Raising a lower bound with batches of operators: 5 electrons in 4 orbitals of AsF⁺ at 2.15 Å

AsF⁺, with its nuclei 2.15 Å apart along z. We keep 5 electrons in 4 atom-centred combinations of ROHF/def2-TZVP orbitals of the doublet, and freeze the other 36. They are 1 = s(As), 2 = p(As→F), 3 = sp(F→As), 4 = px(As).

Let a_p and b_p remove an up and a down electron from orbital p, and E_pq = a_p†a_q + b_p†b_q. Then H = Σ h_pq E_pq + ½ Σ (pq|rs) (E_pq E_rs − δ_qr E_ps) is defined by these rounded integrals, with h_pq = h_qp and (pq|rs) = (qp|rs) = (rs|pq). Any others are set to zero. That can drop small repulsion integrals. With that and the rounding, this H is only a model of the active space. Energies are in millihartree.
h11 = −2479, h22 = −2082, h33 = −2371, h44 = −2026, h12 = −154, h13 = −51, h23 = −201
(11|11) = 481, (11|22) = 403, (11|33) = 243, (11|44) = 428, (22|22) = 416, (22|33) = 324, (22|44) = 366, (33|33) = 955, (33|44) = 249, (44|44) = 427
(12|12) = 75, (14|14) = 95, (23|23) = 12, (24|24) = 23
(11|12) = −17, (11|13) = 2, (11|23) = 6, (22|12) = 32, (22|13) = 5, (22|23) = 22, (33|12) = 65, (33|13) = −14, (44|12) = 6, (44|23) = 7
(12|13) = −2, (12|23) = 15, (13|23) = 2, (14|24) = 8, (14|34) = −3

E₀ is the lowest energy of this finite-basis H for 5 electrons with total spin 1/2. ⟨H⟩ is linear in the moments γ_pq = ⟨E_pq⟩ and Γ(pq|rs) = ⟨E_pq E_rs⟩ − δ_qr γ_ps, the spin-free one- and two-electron reduced density matrices (RDMs). As H is real, we can take the state to be real, with γ_pq = γ_qp and Γ(pq|rs) = Γ(rs|pq) = Γ(qp|sr). Minimizing ⟨H⟩ over all values of the moments that meet a chosen set of necessary conditions is a semidefinite program, and gives a lower bound (the variational 2-RDM method, or bootstrap).

Our operators are the excitations E_pq, the triplet excitations M_pq = √6 b_p†a_q, the singlet pairs S_pq = b_q a_p + b_p a_q, the triplet pairs T_pq = √6 a_q a_p, the hole pairs S† and T†, and c_p = √2 a_p and c†. The square roots only clear fractions. Averaging a state over all directions of its spin leaves γ and Γ unchanged, so we always do so, for trial states too. Then γ and Γ determine the averages of our operators' products.

The N-representability conditions that we impose are:
- Sum rules, two for the number of electrons and one for the total spin: Σ γ_pp = 5, Σ_r Γ(pq|rr) = 4γ_pq and Σ Γ(pq|qp) = −4.
- Box bounds: 0 ≤ γ_pp ≤ 2, 0 ≤ Γ(pp|qq) ≤ 4, and any other γ is within ±1 and Γ within ±2.
- ⟨A†A⟩ ≥ 0 for each single operator A above.
- The square O†O has ⟨O†O⟩ ≥ 0 for every real combination O of the operators in a chosen basis, so that their moment matrix ⟨A†B⟩ is positive semidefinite. It has a block for each type of operator, and the constant 1 counts as type E. Complete blocks give the P (S, T), Q (S†, T†) and G (E, M) conditions.

This H is small enough to diagonalize, so we do that first. To make a trial state, we take the main kets of the exact lowest state, and optimize and round their amplitudes. This trial state, which we don't normalize, gives an upper bound. In its kets, pq creates the singlet pair a_p†b_q† + a_q†b_p†, pp creates a_p†b_p†, and a lone p creates a_p†.
ψ = 50|11 33 4⟩ + 39|11 23 4⟩ + 11|11 22 4⟩ + 3|11 24 3⟩ − 3|13 22 4⟩ − 3|22 33 4⟩
Its energy is U ≈ −8330.470, and its correlation energy, counted from the determinant of its most occupied natural orbitals, is 30. The orbitals hold 1.99, 0.57, 1.44 and 1.00 electrons. By the gap we mean U minus the lower bound, and by a gain or loss a rise or fall of the lower bound. We also solve with complete blocks beforehand, and use that bound and E₀ to judge our progress and decide when to stop.

We start with these operators in the basis:
Complete blocks: S, T
The bound is then −8820.

For a large molecule, one solve for each operator is too slow, so here we add batches of up to 4. A candidate is an operator or small group that would give its block a negative eigenvalue at the minimizer, and its square is that of the lowest eigenvector. In each round we shortlist up to 80 candidates, by cheap estimates that use ψ. Choices are made before rounding, and ties or very near ties are broken arbitrarily. Gains, losses and computed bounds follow from the rounded gaps, so a very small gain or loss shows as zero. Moments, matrix entries, weights and other diagnostics are each rounded from unrounded values, so they can disagree in the last digits, or show as zero when small. Numbers are computed in floating point unless they are called proved. Proved bounds are rounded outwards, and the windows between them come from the printed numbers, as do percentages. By the minimizer we mean the optimal moments, taken near their analytic centre if they aren't unique.

If a square averages to −v at the minimizer, forcing it up to zero should raise the bound by about kv²/2, where k is its stiffness. A new operator often gains more than that, since it allows other squares too. One extra solve gives the stiffness of every square: 1/k = gᵀ(∇²Φ)⁻¹g, where g is the gradient of that average with respect to the independent moments, and Φ = −μ Σ log det is the interior-point solver's barrier, summed over the blocks and scalar inequalities, at the central path's point with μ = gap/200.

Candidates can overlap, if they push the minimizer the same way. With C_ij = g_iᵀ(∇²Φ)⁻¹g_j, the overlap of two is C_ij/√(C_ii C_jj), and a batch's joint estimate is the maximum of w·v − wᵀCw/2 over weights w ≥ 0. We fill batches in several ways: by violation per operator, by estimate per operator, by whatever adds most to the joint estimate per operator, and by estimate within each of the two most promising blocks, if that gives a full batch that is new. To offset the factors √6, we divide the violations in blocks M, T and T† by 3 before comparing them. We then solve again for each batch and keep the best. The gains of single candidates and pairs are shown only for comparison, and the pairs are mostly those with the lowest and highest overlaps.

The dual solution is a certificate: it writes ⟨H⟩ as the bound plus nonnegative terms, such as weighted squares. A term's slack is its value in ψ, so the slacks add up to the gap and show where the bound, or ψ, falls short. In a tight certificate, an operator's square can therefore have a large weight only if the operator nearly annihilates ψ. A certificate's split into squares isn't unique, so squares that we quote in different places can come from different splits.

Round 1. The gap is 490.
Terms with most slack, taking at most one from each block: the square of S11 − 0.78 S12 + 0.52 S44 + 0.33 S22 + … with weight 38 has 175; the square of T24 − 0.83 T14 + 0.39 T34 with weight 21 has 89.
The off-diagonal moments that lower the minimizer's energy most, relative to ψ, are Γ(12|33) = −1.57 (0.04 in ψ; coefficient 130 in ⟨H⟩, counting every term with this moment), Γ(12|12) = −1.45 (−0.05 in ψ; coefficient 75 in ⟨H⟩), Γ(14|14) = −0.70 (0.00 in ψ; coefficient 95 in ⟨H⟩) and Γ(12|21) = −1.37 (−0.56 in ψ; coefficient 75 in ⟨H⟩).
The candidates in any of the batches:
add | lowest eigenvector of the enlarged matrix | eigenvalue −v | eigenvector's square in ψ | k | kv²/2 | gain
M11, M12 | 0.7 M11 + 0.7 M12 | −4.0 | 0.01 | 33 | 264 | 121
S11†, S12† | 0.7 S11† − 0.7 S12† | −2.6 | <0.01 | 110 | 372 | 146
T13†, T23† | 0.7 T13† + 0.7 T23† | −1.4 | <0.01 | 190 | 186 | 70
Some pairs of them:
one | other | overlap | gain from both
M11, M12 | S11†, S12† | 0.89 | 146
M11, M12 | T13†, T23† | 0.01 | 167
S11†, S12† | T13†, T23† | −0.10 | 186
The batches:
filled by | candidates | sum of estimates | joint estimate | gain
most violated | S11†, S12†; M11, M12 | 636 | 398 | 146
highest estimates | S11†, S12†; M11, M12 | 636 | 398 | 146
best joint estimate | S11†, S12†; T13†, T23† | 558 | 644 | 186
We keep S11†, S12†, T13† and T23†. Since S11† puts an electron into the nearly full s(As), it nearly annihilates ψ, and its square averages to only 0.0066 there. The new certificate has S11† in the square of S11† − 0.92 S12†, with weight 39.

Round 2. The gap is 304.
Terms with most slack: the square of S44 + 0.96 S11 + 0.73 S22 + 0.39 S12 + … with weight 24 has 90; the square of T24 − 0.84 T14 + 0.31 T34 with weight 23 has 89.
Off the diagonal, the energy is lowered most by Γ(12|12) = −1.24 (−0.05 in ψ; coefficient 75 in ⟨H⟩), Γ(14|14) = −0.73 (0.00 in ψ; coefficient 95 in ⟨H⟩), γ12 = 0.22 (0.04 in ψ; coefficient −308 in ⟨H⟩) and γ13 = 0.49 (−0.01 in ψ; coefficient −102 in ⟨H⟩).
The candidates in any of the batches:
add | eigenvector | −v | in ψ | k | kv²/2 | gain
E12, E21, E31, E44 | 0.6 E12 + 0.5 E31 − 0.5 E44 + 0.5 E21 | −2.7 | 0.26 | 130 | 474 | 157
E12, E44 | 0.9 E12 − 0.5 E44 | −0.59 | 0.22 | 520 | 91 | 66
E21, E31, E44 | 0.6 E31 − 0.6 E44 + 0.5 E21 | −1.5 | 0.38 | 220 | 248 | 93
S13† | 0.7 S11† − 0.7 S13† − 0.2 S12† | −0.50 | 0.013 | 44 | 6 | 6
S22† | 0.8 S11† + 0.6 S22† + 0.3 S12† | −1.8 | 0.49 | 90 | 146 | 93
S23† | 0.7 S11† + 0.6 S23† + 0.4 S12† | −1.5 | 0.46 | 54 | 61 | 43
S44† | 0.7 S44† + 0.7 S11† + 0.1 S12† | −1.5 | <0.01 | 45 | 51 | 31
T12† | 0.7 T12† − 0.7 T23† − 0.2 T13† | −1.8 | <0.01 | 21 | 34 | 33
Some pairs of them:
one | other | overlap | gain from both
E12, E21, E31, E44 | S23† | 0.69 | 181
E21, E31, E44 | T12† | 0.47 | 93
S13† | S22† | −0.04 | 100
S22† | S44† | −0.54 | 157
The batches:
filled by | candidates | sum of estimates | joint estimate | gain
most violated | S22†; S23†; S44†; T12† | 292 | 442 | 205
highest estimates | S22†; E21, E31, E44 | 394 | 386 | 140
best joint estimate | S22†; S44†; E12, E44 | 288 | 588 | 182
block E only | E12, E21, E31, E44 | 474 | 487 | 157
block S† only | S22†; S23†; S44†; S13† | 264 | 460 | 227
We keep S13†, S22†, S23† and S44†. The operator S22† + 1.6 S23† puts an electron into the bonding combination of p(As→F) and sp(F→As), φ2 + 1.6φ3 (where φ_p is orbital p), which already holds 1.94 electrons. So its square averages to only 0.073 in ψ, against 1.8 for S22† alone. The new certificate has S22† in the square of S12† + 0.78 S11† + 0.44 S13† + 0.42 S22† + 0.33 S23† + …, with weight 52, and its cross terms with S22† supply 68 of the coefficient 75 of Γ(12|12) in ⟨H⟩.

Round 3. The gap is 77.0.
Terms with most slack: the square of S33 − 0.69 S22 − 0.4 S13 − 0.21 S12 + … with weight 13 has 19; the square of S33† with weight 178 has 16.
The candidates in any of the batches:
add | eigenvector | −v | in ψ | k | kv²/2 | gain
M13, M32 | 0.8 M13 + 0.6 M32 | −1.1 | 0.06 | 23 | 14 | 12.1
M14, M34 | 0.7 M14 + 0.7 M34 | −1.5 | 0.37 | 3.2 | 3.6 | 2.4
M22, M32 | 0.7 M32 + 0.7 M22 | −0.47 | 0.31 | 43 | 4.7 | 3.2
S33† | 0.7 S33† − 0.5 S12† − 0.3 S11† + 0.2 S23† + … | −1.4 | 0.06 | 28 | 27 | 63.4
T12† | 0.7 T12† − 0.7 T23† − 0.09 T13† | −1.9 | <0.01 | 13 | 23 | 17.9
Some pairs of them:
one | other | overlap | gain from both
M13, M32 | S33† | 0.59 | 63.4
M13, M32 | T12† | 0.52 | 18.8
M22, M32 | S33† | −0.14 | 64.4
M22, M32 | T12† | 0.12 | 20.9
The batches:
filled by | candidates | sum of estimates | joint estimate | gain
most violated | S33†; T12†; M14, M34 | 53.6 | 37 | 66.3
highest estimates | S33†; T12†; M13, M32 | 64 | 37 | 66.1
best joint estimate | S33†; T12†; M22, M32 | 54.7 | 43 | 67.0
We keep M22, M32, S33† and T12†. To see why M32 and M22 go together, note that M32|11 22 4⟩ = −M22|11 23 4⟩. These kets have amplitudes 11 and 39 in ψ, so they cancel in M32 + 0.28 M22. Its square averages to 0.016 in ψ, against 0.15 for M32 alone. The new certificate has M22 in the square of M32 + 0.26 M22, with weight 13.

Round 4. The gap is 9.99.
Terms with most slack: the square of S24 − 0.3 S34 + 0.2 S14 with weight 33 has 3.7; the square of T24 − 0.72 T34 − 0.11 T14 with weight 14 has 2.2.
Off the diagonal, the energy is lowered most by γ12 = 0.069 (0.041 in ψ; coefficient −308 in ⟨H⟩), Γ(14|42) = −0.26 (−0.02 in ψ; coefficient 16 in ⟨H⟩) and Γ(24|42) = −0.46 (−0.34 in ψ; coefficient 23 in ⟨H⟩).
The candidates in any of the batches:
add | eigenvector | −v | in ψ | k | kv²/2 | gain
E24, E34 | 0.7 E34 + 0.7 E24 | −0.11 | 0.038 | 520 | 3.1 | 2.37
M12 | 0.7 M12 + 0.7 M32 + 0.3 M22 | −0.062 | 0.0032 | 72 | 0.14 | 0.25
M12, M44 | 0.7 M12 + 0.6 M32 + 0.3 M22 − 0.2 M44 | −0.20 | 0.10 | 40 | 0.80 | 2.11
S14†, S24†, S34† | 0.6 S14† + 0.6 S24† + 0.5 S34† | −0.27 | 0.037 | 5.1 | 0.19 | 4.49
S24†, S34† | 0.7 S34† + 0.7 S24† | −0.12 | 0.038 | 400 | 2.9 | 2.43
Some pairs of them:
one | other | overlap | gain from both
E24, E34 | M12 | −0.01 | 2.72
E24, E34 | M12, M44 | 0.10 | 3.62
E24, E34 | S24†, S34† | 0.96 | 2.45
M12, M44 | S14†, S24†, S34† | 0.75 | 5.02
The batches:
filled by | candidates | sum of estimates | joint estimate | gain
most violated | S14†, S24†, S34†; M12 | 0.33 | 0.30 | 4.76
highest estimates | E24, E34; S24†, S34† | 6.0 | 3.2 | 2.45
best joint estimate | E24, E34; M12, M44 | 3.90 | 3.7 | 3.62
We keep M12, S14†, S24† and S34†. Since M12 puts an electron into the nearly full s(As), it nearly annihilates ψ, and its square averages to only 0.020 there. The new certificate has M12 in the square of M32 + 0.89 M12 + 0.34 M22, with weight 5.7.

Round 5. The gap is 5.23.
Slack in each block or other part of the certificate, leaving out any that rounds to zero: single operators 0.4, M 0.1, S 1.9, S† 2.1, T 0.5, T† 0.2.
Terms with most slack: the square of S24 − 0.4 S34 + 0.04 S14 with weight 31 has 1.4; the square of S34† − 0.86 S14† + 0.81 S24† with weight 14 has 0.9; the square of T23 + 0.26 T12 − 0.17 T13 with weight 40 has 0.5.
The candidates in any of the batches:
add | eigenvector | −v | in ψ | k | kv²/2 | gain
E12, E31, E33, E44 | E12 − 0.2 E44 + 0.1 E33 − 0.1 E31 | −0.0038 | 0.0032 | 18000 | 0.13 | 0.23
E24, E34 | 0.8 E34 + 0.7 E24 | −0.00042 | 0.034 | 7000 | <0.01 | 0.00
M11 | 0.9 M11 − 0.4 M12 − 0.06 M32 − 0.05 M22 | −0.0024 | 0.0094 | 16000 | 0.05 | 0.07
M23 | 0.6 M22 − 0.6 M23 − 0.5 M32 − 0.3 M12 | −0.018 | 0.0063 | 780 | 0.13 | 0.14
M31 | 0.9 M12 − 0.4 M32 + 0.1 M31 + … | −0.011 | 0.0056 | 2700 | 0.16 | 0.68
M33 | 0.6 M33 − 0.6 M32 + 0.4 M22 − 0.4 M12 | −0.010 | 0.011 | 850 | 0.04 | 0.04
M44 | 0.8 M32 + 0.5 M12 + 0.3 M22 − 0.08 M44 | −0.018 | 0.010 | 4700 | 0.76 | 0.26
Some pairs of them:
one | other | overlap | gain from both
E12, E31, E33, E44 | M33 | 0.59 | 0.48
M23 | M33 | 0.93 | 0.20
M31 | M44 | −0.74 | 1.93
The batches:
filled by | candidates | sum of estimates | joint estimate | gain
most violated | M44; M23; M31; M33 | 1.09 | 3.2 | 2.55
highest estimates | M44; M31; M23; M11 | 1.10 | 3.2 | 2.34
best joint estimate | M44; M31; E24, E34 | 0.92 | 3.2 | 1.93
block E only | E12, E31, E33, E44 | 0.13 | 0.13 | 0.23
We keep M23, M31, M33 and M44.

Round 6. The gap is 2.675.
Terms with most slack: the square of M32 + 0.96 M12 + 0.87 M22 − 0.7 M23 + … with weight 27 has 0.6; the square of S14† + … with weight 118 has 0.39.
The candidates in any of the batches:
add | eigenvector | −v | in ψ | k | kv²/2 | gain
E42, E43 | 0.9 E42 − 0.4 E43 | −0.0081 | 0.032 | 3300 | 0.11 | 0.050
M13, M21 | 0.9 M13 − 0.2 M32 + 0.2 M31 + 0.2 M21 + … | −0.015 | 0.0056 | 3900 | 0.44 | 0.991
Some pairs of them:
one | other | overlap | gain from both
E42, E43 | M13, M21 | 0.13 | 1.040
The batches:
filled by | candidates | sum of estimates | joint estimate | gain
most violated | E42, E43; M13, M21 | 0.55 | 0.52 | 1.040
highest estimates | M13, M21; E42, E43 | 0.55 | 0.52 | 1.040
best joint estimate | M13, M21; E42, E43 | 0.55 | 0.52 | 1.040
We keep E42, E43, M13 and M21. The operator E43 − 1.6 E42 takes an electron from the antibonding combination of sp(F→As) and p(As→F), φ3 − 1.6φ2, which holds only 0.06 electrons. So its square averages to only 0.13 in ψ, against 0.78 for E43 alone. The new certificate has E43 in the square of E42 − 0.46 E43, with weight 7.0.

Round 7. The gap is 1.635.
Slack by part: single operators 0.06, E 0.26, M 0.65, S 0.05, S† 0.43, T† 0.19.
Terms with most slack: the square of M13 − 0.76 M32 − 0.6 M22 + 0.46 M23 + … with weight 58 has 0.42; the square of E42 − 0.46 E43 with weight 7.0 has 0.26; the square of S12† − 0.61 S13† − 0.55 S33† − 0.38 S23† + … with weight 110 has 0.25.
The candidates in any of the batches:
add | eigenvector | −v | in ψ | k | kv²/2 | gain
M11 | 0.9 M11 − 0.2 M32 − 0.2 M12 + 0.2 M31 + … | −0.0087 | 0.0017 | 2800 | 0.11 | 0.140
T14†, T24†, T34† | 0.9 T14† + 0.3 T34† + 0.2 T24† | −0.011 | 0.0056 | 5200 | 0.31 | 0.198
Some pairs of them:
one | other | overlap | gain from both
M11 | T14†, T24†, T34† | 0.47 | 0.216
The batches:
filled by | candidates | sum of estimates | joint estimate | gain
most violated | M11; T14†, T24†, T34† | 0.42 | 0.30 | 0.216
highest estimates | M11; T14†, T24†, T34† | 0.42 | 0.30 | 0.216
best joint estimate | M11; T14†, T24†, T34† | 0.42 | 0.30 | 0.216
We keep M11, T14†, T24† and T34†.

With 28 operators added, the bound is −8331.889 and the gap is 1.419. We stop here, because little is left to gain in this way.

To judge what completing one block would gain, we can add up kv²/2 over the negative eigenvectors that it would have at the last minimizer:
block | lowest eigenvalue | Σ kv²/2 | gain
E | −0.0050 | 0.19 | 0.301
M | 0 | 0 | 0.000
Completing every block, which gives all of P, Q and G, would leave a gap of 1.118. Adding the T1 and T2 conditions as well, ⟨O†O + OO†⟩ ≥ 0 for every cubic O, would leave 0.419.

Call an orbital full if it holds over 1.5 electrons in ψ, empty if under 0.5, and otherwise half-full. This is what the bound loses when a whole class of operators is taken out of the basis, leaving aside the constant and any linear operators:
block | takes electrons from | puts them into | operators | loss
E | half-full | half-full | 2 | 0.000
M | full | full | 1 | 0.018
M | half-full | full | 2 | 1.309
M | full | half-full | 2 | 0.729
M | half-full | half-full | 5 | 3.34
S | full, full | – | 1 | 0.050
S | full, half-full | – | 3 | 0.049
S | half-full, half-full | – | 6 | 0.843
S† | – | full, full | 1 | 47.1
S† | – | full, half-full | 3 | 2.26
S† | – | half-full, half-full | 6 | 78.0
T | full, half-full | – | 3 | 0.000
T | half-full, half-full | – | 3 | 0.000
T† | – | full, half-full | 3 | 1.412
T† | – | half-full, half-full | 3 | 1.412

The sum-of-squares certificate for the conditions that we chose, rounded to rational numbers and verified in exact arithmetic, proves E₀ ≥ −8331.889. These are some of its main squares:
weight | operator | slack
196 | S33† − 0.2 S22† − 0.15 S12† + 0.13 S11† + … | 0.03
166 | S13† − 0.15 S11† + 0.14 S23† − 0.12 S12† + … | 0.06
105 | M13 − 0.23 M12 − 0.22 M32 − 0.21 M11 + … | 0.31
55 | S11† + 0.44 S23† + 0.43 S44† + 0.41 S22† + … | 0.03
27 | M23 − 0.95 M32 − 0.91 M22 + 0.69 M33 + … | 0.31
7.4 | S23 − 0.66 S22 − 0.61 S33 − 0.35 S44 + … | 0.02
Note that S33†|11 22 4⟩ = S22†|11 33 4⟩. These kets have amplitudes 11 and 50 in ψ, so they cancel in S33† − 0.22 S22†. Its square averages to 0 in ψ, against 0.088 for S33† alone.

With the trial state, we have proved −8331.889 ≤ E₀ ≤ −8330.470, a window of 1.419, or 4.7% of ψ's correlation energy. Our earlier diagonalization gave E₀ ≈ −8330.880, so the lower bound is off by 1.009 and the upper by 0.410.